Casimir bounds for spins 1/2 and 1 on a tube of 5 stacked triangles

Sites 1, 2, 3, 5, 6, 8, 9, 11…15 have spin s = 1/2; sites 4, 7, 10 have spin s = 1. H = Σ J Sᵢ·Sⱼ over 27 bonds:
J = 2 on 4–5, 4–6, 7–8, 7–9, 10–11, 10–12
J = 1 on 1–2, 1–3, 1–4, 2–3, 2–5, 3–6, 4–7, 5–6, 5–8, 6–9, 7–10, 8–9, 8–11, 9–12, 10–13, 11–12, 11–14, 12–15, 13–14, 13–15, 14–15
Bound E₀, the lowest of its 110,592 energies, by splitting H into solvable pieces.

Bounds are rounded outwards (lower ones down, upper ones up). Gaps, the slack and its shares come from the printed numbers.

If H is a sum of pieces, E₀ is at least the sum of their lowest eigenvalues. S(A) sums the spins on the sites A, so S(A)² = Σ s(s+1) + 2Σ Sᵢ·Sⱼ. Two such spins of sizes a and b, coupled to c (written a ⊗ b → c), have S(A)·S(B) = [c(c+1) − a(a+1) − b(b+1)]/2. Images are under the 4 symmetries generated by (2 3)(5 6)(8 9)(11 12)(14 15) and (1 13)(2 14)(3 15)(4 10)(5 11)(6 12).

Minimizing each bond, E₀ ≥ −17×(1/2)×(1/2 + 1) − 2×(1/2)×(1 + 1) − 6×2×(1/2)×(1 + 1) − 2×1×(1 + 1) = −30.75. That would need S₇·S(4,8,9,10) = −2×2 − 2×1 = −6, below its minimum −4.

A star is a site with some of its neighbours. A linear program shares the couplings among stars:
  S₄·S(1,5,6,7) ≥ −1×(5/2 + 1) = −3.5; likewise S₁₀·S(7,11,12,13)
  0.5 S₈·S(5,7,9,11) ≥ −0.5×(1/2)×(5/2 + 1) = −0.875; likewise S₉·S(6,7,8,12)
  0.5 S₅·S(2,4,6) ≥ −0.5×(1/2)×(2 + 1) = −0.75; likewise S₆·S(3,4,5), S₁₁·S(10,12,14) and S₁₂·S(10,11,15)
  0.5 S₅·S(2,4,8) ≥ −0.5×(1/2)×(2 + 1) = −0.75; likewise S₆·S(3,4,9), S₁₁·S(8,10,14) and S₁₂·S(9,10,15)
  0.5 S₁·S(2,3) ≥ −0.5×(1/2)×(1 + 1) = −0.5; likewise S₁₃·S(14,15)
  0.5 S₂·S(1,3) ≥ −0.5×(1/2)×(1 + 1) = −0.5; likewise S₃·S(1,2), S₁₄·S(13,15) and S₁₅·S(13,14)
  1.5 S₇·S(8,9) ≥ −1.5×1×(1 + 1) = −3
Pairs in several pieces get their full J: 2×0.5 = 1 on 1–2, 2–3, 2–5, 5–6, 5–8, 8–9; 1 + 2×0.5 = 2 on 4–5; 1.5 + 0.5 = 2 on 7–8 (and pairs equivalent by symmetry). So E₀ ≥ −2×3.5 − 2×0.875 − 4×0.75 − 4×0.75 − 2×0.5 − 4×0.5 − 3 = −20.75. No weights do better: ⟨Sᵢ·Sⱼ⟩ = −0.5 on 1–2, 1–4, 2–3; −0.25 on 2–5, 5–6, 5–8, 8–9; −1 on 4–5, 4–7, 7–8 (and images) obeys all such inequalities at this energy. But it makes S(1,2,3)² = 2.25 + 2×(−3×0.5) = −0.75, below its minimum 0.75.

Adding triangles:
  S₄·S(1,5,6,7) ≥ −1×(5/2 + 1) = −3.5; likewise S₁₀·S(7,11,12,13)
  0.5 S₅·S(2,4,6,8) ≥ −0.5×(1/2)×(5/2 + 1) = −0.875; likewise S₆·S(3,4,5,9), S₁₁·S(8,10,12,14) and S₁₂·S(9,10,11,15)
  0.5 S₅·S(2,4,8) ≥ −0.5×(1/2)×(2 + 1) = −0.75; likewise S₆·S(3,4,9), S₁₁·S(8,10,14) and S₁₂·S(9,10,15)
  0.5 S(1,2,3)² ≥ 0.5×(1/2)×(3/2) = 0.375; likewise S(13,14,15)²
  S₇·S(8,9) ≥ −1×(1 + 1) = −2
  0.5 S(7,8,9)² ≥ 0
Pairs in several pieces get their full J: 2×0.5 = 1 on 2–5, 5–6, 5–8; 1 + 2×0.5 = 2 on 4–5; 2×1 = 2 on 7–8 (and pairs equivalent by symmetry). Subtract the squares' s(s+1) terms, 0.5×2 + 4×0.75 = 4. So E₀ ≥ −2×3.5 − 4×0.875 − 4×0.75 + 2×0.375 − 2 − 4 = −18.75. Bicliques such as S(1,5)·S(2,4) gain nothing.

S(A)², S(B)² and S(A)·S(B) commute, so mixed pieces are solvable too, bonded or not:
  S₇·S(4,8,9,10) ≥ −1×(3 + 1) = −4
  0.5 S(1,4,5,6)² ≥ 0.5×(1/2)×(3/2) = 0.375; likewise S(10,11,12,13)²
  S₅·S(2,4,8) ≥ −(1/2)×(2 + 1) = −1.5; likewise S₆·S(3,4,9), S₁₁·S(8,10,14) and S₁₂·S(9,10,15)
  0.5 S(1,2,3)² ≥ 0.5×(1/2)×(3/2) = 0.375; likewise S(13,14,15)²
  0.5 S(7,8,9)² ≥ 0
  −S₁·S₅ ≥ −(1/2)×(1/2) = −0.25; likewise S₁·S₆, S₁₁·S₁₃ and S₁₂·S₁₃
Pairs in several pieces get their full J: 1 − 1 = 0 on 1–5; 2×1 = 2 on 4–5, 7–8 (and pairs equivalent by symmetry). Subtract the squares' s(s+1) terms, 1.5×2 + 7×0.75 = 8.25. So E₀ ≥ −4 + 2×0.375 − 4×1.5 + 2×0.375 − 4×0.25 − 8.25 = −17.75.

Any state's mean energy bounds E₀ from above. A collinear state with 2, 3, 4, 8, 9, 10, 14, 15 down frustrates 2–3, 5–6, 8–9, 11–12, 14–15 and gives −8×1 − 2×0.5 − 12×0.25 + 5×0.25 = −10.75. In a coupled state Sᵢ acts as gᵢS(A) (projection theorem), with g = 1 at first. Joining A to B adds the energy K times the product S(A)·S(B), where K = Σ J gᵢgⱼ over the bonds between them:
  Align S(1,5,7) to 2: g = 1/4 for s = 1/2 and 1/2 for s = 1.
  Align S(4,9) to 3/2: g = 1/3 for s = 1/2 and 2/3 for s = 1.
  Align S(10,14) to 3/2: g = 1/3 for s = 1/2 and 2/3 for s = 1.
  Align S(12,13) to 1: g = 1/2.
  S₂ with S₃, 1/2 ⊗ 1/2 → 0: product (0 − 0.75 − 0.75)/2 = −0.75, K = 1, energy −0.75.
  S(1,5,7) with S₈, 2 ⊗ 1/2 → 3/2: product (3.75 − 6 − 0.75)/2 = −1.5, K = 1×(1/4) + 2×(1/2) = 1.25, energy −1.875; g scales by (6 − 1.5)/3.75 = 6/5 and −1/5.
  S(10,14) with S₁₁, 3/2 ⊗ 1/2 → 1: product (2 − 3.75 − 0.75)/2 = −1.25, K = 2×(2/3) + 1×(1/3) = 5/3, energy −25/12; g scales by (3.75 − 1.25)/2 = 5/4 and −1/4.
  S(10,11,14) with S₁₅, 1 ⊗ 1/2 → 3/2: product (3.75 − 2 − 0.75)/2 = 0.5, K = 1×(5/12) = 5/12, energy 5/24; g scales by (2 + 0.5)/3.75 = 2/3 and 1/3.
  S(10,11,14,15) with S(12,13), 3/2 ⊗ 1 → 1/2: product (0.75 − 3.75 − 2)/2 = −2.5, K = 2×(1/2)×(5/9) + 1×(1/2)×(5/9) + 1×(−1/6)×(1/2) + 1×(5/18)×(1/2) + 2×1×(1/3)×(1/2) = 11/9, energy −55/18; g scales by (3.75 − 2.5)/0.75 = 5/3 and −2/3.
  S(1,5,7,8) with S₆, 3/2 ⊗ 1/2 → 2: product (6 − 3.75 − 0.75)/2 = 0.75, K = 1×(3/10) = 0.3, energy 0.225; g scales by (3.75 + 0.75)/6 = 3/4 and 1/4.
  S(4,9) with S(10…15), 3/2 ⊗ 1/2 → 2: product (6 − 3.75 − 0.75)/2 = 0.75, K = 1×(−1/3)×(1/3) = −1/9, energy −1/12; g scales by (3.75 + 0.75)/6 = 3/4 and 1/4.
  S(1,5,6,7,8) with S(4,9…15), 2 ⊗ 2 → 0: product (0 − 6 − 6)/2 = −6, K = 113/96, energy −7.0625.
So E₀ ≤ −0.75 − 1.875 − 25/12 + 5/24 − 55/18 + 0.225 − 1/12 − 7.0625 < −14.476, with S = 0.

method | certified E₀ | relative gap to −15.689
27 bonds | ≥ −30.750 | 96.0%
+ 123 stars | ≥ −20.750 | 32%
+ 5 triangles | ≥ −18.750 | 20%
+ 12 bicliques | ≥ −18.750 | 20%
14 pieces as above | ≥ −17.750 | 13%
SDP, ⟨O†O⟩ ≥ 0 for O linear in the spins (34 moments, <0.1 s) | ≥ −26.494 | 69%
SDP, O quadratic (1195 moments, 2 s) | ≥ −15.963 | 1.7%
collinear | ≤ −10.750 | 31%
coupled | ≤ −14.476 | 7.7%
matrix-product state (80 multiplets kept, S = 1, 1 s) | ≤ −15.689 | 0

Uncertified ⟨Sᵢ·Sⱼ⟩, averaged over images, in the matrix-product state (coupled state in brackets): −0.419 (−0.191) on 1–2, −0.565 (−0.685) on 1–4, 0.216 (−0.271) on 2–3, −0.353 (−0.208) on 2–5, −0.793 (−0.738) on 4–5, −0.959 (−0.988) on 4–7, 0.208 (0.217) on 5–6, −0.258 (−0.224) on 5–8, −0.816 (−0.713) on 7–8, 0.234 (0.225) on 8–9. The last split's slack, −15.689 + 17.75 = 2.061, divides among its pieces by how far their means in that state (from unrounded correlations) exceed their minima:
piece | mean | minimum | share with images
0.5 S(1,4,5,6)² | 0.604 | 0.375 | 22%
S₇·S(4,8,9,10) | −3.55 | −4 | 22%
S₅·S(2,4,8) | −1.404 | −1.5 | 19%
0.5 S(7,8,9)² | 0.35 | 0 | 17%
0.5 S(1,2,3)² | 0.503 | 0.375 | 12%
−S₁·S₅ | −0.210 | −0.25 | 8%